An acceptor in a cubic valence band

The Luttinger parameters are γ₁ = 1, γ₂ = 0.1 and γ₃ = 0.4. With spin-3/2 matrices J, in effective atomic units, H = 0.625p² − 0.1Σ_a p_a²J_a² − 0.4Σ_(a<b) p_ap_b(J_aJ_b + J_bJ_a) − 1/r. Enclose E, the lowest level with F_z = L_z + J_z ≡ 3/2 mod 4 and odd parity, in the 3D continuum.

Bounds, including intermediate ones, are rounded outwards (lower ones down, upper ones up); even an exact value may get a small safety margin. Gaps and percentages come from the printed numbers.

The bands' inverse masses are 0.8 and 1.2 along [001], and 0.2 and 1.8 along [111]. The kinetic energy is ½p·Gp for a 12×12 matrix G, whose symmetric choice has eigenvalues −0.2325 (×4), 1.032 (×4), 2 (×2) and 2.4 (×2). The momenta commute, so −½iε_abc J_c + 0.4iε_abc J_c³ can be added to G_ab for free, which makes them 0.2 (×8), 2 (×2) and 3.2 (×2).

The kinetic energy is at least 0.0995p², and the sector's lowest Coulomb level has n = 2, so E ≥ −1/(2·0.199·2²) ≥ −0.6282. From above, the trial function r e^(−λr) with nℓ, m, spin = 2p, 0, 3/2 has ⟨H⟩ = 0.46λ² − 0.5λ, and λ = 0.54 gives E ≤ −0.1358.

To prove E ≥ ε, show that H − ε has no negative eigenvalue. For a share t of the kinetic energy, write H − ε = [t(p² + λ²)/2 − 1/r] + W. The bracket is diagonal in the Sturmians, which are Coulomb functions with the common exponent λ and ⟨1/r⟩ = 1. Its entries are tλn − 1, with n = radial nodes + ℓ + 1, so only the first few are negative. W is a sum of squares ‖Xψ‖². Projecting each Xψ on a few Sturmians can only lower it, and leaves a finite matrix (Bazley–Fox).

Now every square is projected on n ≤ N + 1 and ℓ ≤ max ℓ + 1. The upper bound is Rayleigh–Ritz's on n ≤ N, with its own λ, and both are checked in interval arithmetic.
N | max ℓ | functions | λ | t | lower | upper | gap/binding | seconds, given λ
2 | 1 | 3 | 2.1 | 0.19 | −0.435 | −0.246 | 0.55 | 0.1
3 | 2 | 6 | 2 | 0.19 | −0.429 | −0.246 | 0.53 | 0.2
4 | 3 | 16 | 2 | 0.18 | −0.361 | −0.325 | 0.10 | 0.2
6 | 5 | 47 | 2 | 0.17 | −0.3483 | −0.3402 | 0.024 | 0.2
8 | 6 | 89 | 2 | 0.17 | −0.3467 | −0.3416 | 0.015 | 0.2
11 | 7 | 212 | 2.5 | 0.11 | −0.34486 | −0.34404 | 0.0024 | 0.4
15 | 8 | 356 | 2 | 0.17 | −0.34473 | −0.34411 | 0.0018 | 0.9
19 | 9 | 690 | 2.5 | 0.11 | −0.34453 | −0.34442 | 3.2e-4 | 3
The binding energy obeys 0.34442 ≤ −E ≤ 0.34453, and relative gaps use its lower end. The earlier lower bound falls short of the best upper one by 82% (G's least eigenvalue).

At N = 11 and ε = −0.34486, W = ½p·(G − 0.11)p + 0.00111.

Keeping only the lowest angular momenta, at N = 11 and the same λ, with t searched afresh:
max ℓ | its weight in ψ at N = 19 (uncertified) | lower | upper
1 | 0.8808 | −0.438 | −0.246
3 | 0.1001 | −0.360 | −0.327
5 | 0.0173 | −0.3467 | −0.3417

The best Ritz function's moments (uncertified), with the first trial's in brackets, are ⟨1/r⟩ ≈ 0.689 (0.270), ⟨r⟩ ≈ 1.87 (4.63), ⟨p²⟩ ≈ 2.22 (0.292), ⟨J_z⟩ ≈ 0.666 (1.50) and ⟨J_z²⟩ ≈ 1.26 (2.25).

Other levels, bounded the same way:
sector | level | lower | upper | level − E ≥ | ≤
F_z ≡ 3/2 mod 4, even | 1 | −0.8419 | −0.8392 | −0.4975 | −0.4946
F_z ≡ 1/2 mod 4, even | 1 | −0.8419 | −0.8392 | −0.4975 | −0.4946
F_z ≡ 1/2 mod 4, odd | 1 | −0.34471 | −0.34411 | −0.00029 | 0.00042

Varying a factor on γ₂ and γ₃:
factor | binding at least | at most
0.3 | 0.14917 | 0.14918
0.6 | 0.19180 | 0.19182
0.9 | 0.28349 | 0.28362
1 | 0.34442 | 0.34453